Moments of a positive wave function for a linear rotor in an axial field

(a) A linear rotor has H = L² + V with V = −cos²θ, in units of its rotational constant. E₀ is its lowest energy with L_z = 2. Enclose E₀ by the method of Handy and Bessis, with no trial state.
(b) As in (a), with V = −2 cos²θ.
(c) As in (a), with V = −6 cos²θ.

Bounds are rounded outwards (lower ones down, upper ones up). Gaps and percentages come from the rounded numbers as printed.

(a) Writing ψ = f(θ) sin²θ e^(2iϕ) turns H into −∇² + V on f, where ∇²f = f″ + 5f′ cot θ, with weight sin⁵θ, and V gains the constant 6. With c = cos θ ∈ [−1, 1] and the constant 6 included, V = 6 − c².

The lowest eigenfunction f is positive, so μₙ = (c²ⁿ, f) are moments of a positive measure; set μ₀ = 1. Moving H onto the test function gives Eμₙ = (Hc²ⁿ, f), which fixes each next moment.

Eμ₀ = 6μ₀ − μ₁ gives μ₁ = 6 − E. As 1 − c² ≥ 0, μ₀ − μ₁ ≥ 0, that is E ≥ 5. As c² ≥ 0, μ₁ ≥ 0, that is E ≤ 6.

Eμ₁ = −2μ₀ + 20μ₁ − μ₂ gives μ₂ = E² − 26E + 118. As c²(1 − c²) ≥ 0, μ₁ − μ₂ ≥ 0, that is −E² + 25E − 112 ≥ 0. Its real zeros are near 5.847933 and 19.2. It is negative on [5, 5.8479], so E₀ > 5.8479. By Cauchy–Schwarz, μ₀μ₂ − μ₁² ≥ 0, that is E ≤ 41/7.

Eμ₂ = −12μ₁ + 42μ₂ − μ₃ gives μ₃ = −E³ + 68E² − 1198E + 4884. By Cauchy–Schwarz with weight 1 − c², (μ₀ − μ₁)(μ₂ − μ₃) − (μ₁ − μ₂)² ≥ 0, that is −11E³ + 329E² − 2513E + 5643 ≥ 0. Its real zeros are near 4.47, 5.855131 and 19.6. It is negative on [5.8479, 5.8551], so E₀ > 5.8551. By Cauchy–Schwarz with weight c², μ₁μ₃ − μ₂² ≥ 0, that is −11E³ + 347E² − 2968E + 7690 ≥ 0. Its real zeros are near 5.855174, 6.09 and 19.6. It is negative on [5.8552, 41/7], so E₀ < 5.8552.

So 5.855100 ≤ E₀ ≤ 5.855200, a gap of 0.0015% of the height above the bottom of the well (6.86). Numerically (uncertified) E₀ ≈ 5.8551626. On the same scale the lower bounds 5.000000, 5.847900 and 5.855100 miss it by 12%, 0.11% and 0.00091%, and the upper bounds 6.000000, 5.857143 and 5.855200 by 2.1%, 0.029% and 0.00055%.

(b) With c = cos θ ∈ [−1, 1] and the constant 6 included, V = 6 − 2c².

Eμ₀ = 6μ₀ − 2μ₁ gives μ₁ = (6 − E)/2. As 1 − c² ≥ 0, μ₀ − μ₁ ≥ 0, that is E ≥ 4. As c² ≥ 0, μ₁ ≥ 0, that is E ≤ 6.

Eμ₁ = −2μ₀ + 20μ₁ − 2μ₂ gives μ₂ = (E² − 26E + 116)/4. As c²(1 − c²) ≥ 0, μ₁ − μ₂ ≥ 0, that is −E² + 24E − 104 ≥ 0. Its real zeros are near 5.67544 and 18.3. It is negative on [4, 5.675], so E₀ > 5.675. By Cauchy–Schwarz, μ₀μ₂ − μ₁² ≥ 0, that is E ≤ 40/7.

Eμ₂ = −12μ₁ + 42μ₂ − 2μ₃ gives μ₃ = (−E³ + 68E² − 1184E + 4728)/8. By Cauchy–Schwarz with weight 1 − c², (μ₀ − μ₁)(μ₂ − μ₃) − (μ₁ − μ₂)² ≥ 0, that is −11E³ + 306E² − 2016E + 3584 ≥ 0. Its real zeros are near 2.99, 5.705944 and 19.1. It is negative on [5.675, 5.7059], so E₀ > 5.7059. By Cauchy–Schwarz with weight c², μ₁μ₃ − μ₂² ≥ 0, that is −11E³ + 342E² − 2900E + 7456 ≥ 0. Its real zeros are near 5.706312, 6.19 and 19.2. It is negative on [5.7064, 40/7], so E₀ < 5.7064.

So 5.70590 ≤ E₀ ≤ 5.70640, a gap of 0.0065% of the height above the bottom of the well (7.71). Numerically (uncertified) E₀ ≈ 5.706213. On the same scale the lower bounds 4.00000, 5.67500 and 5.70590 miss it by 22%, 0.40% and 0.0041%, and the upper bounds 6.00000, 5.71429 and 5.70640 by 3.8%, 0.10% and 0.0024%.

(c) With c = cos θ ∈ [−1, 1] and the constant 6 included, V = 6 − 6c².

Eμ₀ = 6μ₀ − 6μ₁ gives μ₁ = (6 − E)/6. As 1 − c² ≥ 0, μ₀ − μ₁ ≥ 0, that is E ≥ 0. As c² ≥ 0, μ₁ ≥ 0, that is E ≤ 6.

Eμ₁ = −2μ₀ + 20μ₁ − 6μ₂ gives μ₂ = (E² − 26E + 108)/36. As c²(1 − c²) ≥ 0, μ₁ − μ₂ ≥ 0, that is −E² + 20E − 72 ≥ 0. Its real zeros are near 4.7085 and 15.3. It is negative on [0, 4.7], so E₀ > 4.7. By Cauchy–Schwarz, μ₀μ₂ − μ₁² ≥ 0, that is E ≤ 36/7.

Eμ₂ = −12μ₁ + 42μ₂ − 6μ₃ gives μ₃ = (−E³ + 68E² − 1128E + 4104)/216. By Cauchy–Schwarz with weight 1 − c², (μ₀ − μ₁)(μ₂ − μ₃) − (μ₁ − μ₂)² ≥ 0, that is −11E³ + 214E² − 288E − 2592 ≥ 0. Its real zeros are near −2.72, 5.055357 and 17.1. It is negative on [4.7, 5.0553], so E₀ > 5.0553. By Cauchy–Schwarz with weight c², μ₁μ₃ − μ₂² ≥ 0, that is −11E³ + 322E² − 2628E + 6480 ≥ 0. Its real zeros are near 5.067427, 6.61 and 17.6. It is negative on [5.0675, 36/7], so E₀ < 5.0675.

Eμ₃ = −30μ₂ + 72μ₃ − 6μ₄ gives μ₄ = (E⁴ − 140E³ + 5844E² − 80640E + 276048)/1296. By Cauchy–Schwarz with weight c² − c⁴, (μ₁ − μ₂)(μ₃ − μ₄) − (μ₂ − μ₃)² ≥ 0, that is −5E⁵ + 400E⁴ − 10800E³ + 124488E² − 604800E + 1026432 ≥ 0. Its real zeros are near 4.20, 5.064147, 14.0, 17.6 and 39.1. It is negative on [5.0553, 5.0641], so E₀ > 5.0641. By Cauchy–Schwarz with weight c⁴, μ₂μ₄ − μ₃² ≥ 0, that is −5E⁵ + 452E⁴ − 14348E³ + 195552E² − 1104624E + 2161728 ≥ 0. Its real zeros are near 5.064396, 5.31, 17.6, 23.5 and 39.0. It is negative on [5.0644, 5.0675], so E₀ < 5.0644.

So 5.06410 ≤ E₀ ≤ 5.06440, a gap of 0.0027% of the height above the bottom of the well (11.1). Numerically (uncertified) E₀ ≈ 5.064302. On the same scale the lower bounds 0.00000, 4.70000, 5.05530 and 5.06410 miss it by 46%, 3.3%, 0.081% and 0.0018%, and the upper bounds 6.00000, 5.14286, 5.06750 and 5.06440 by 8.4%, 0.71%, 0.029% and 0.00088%.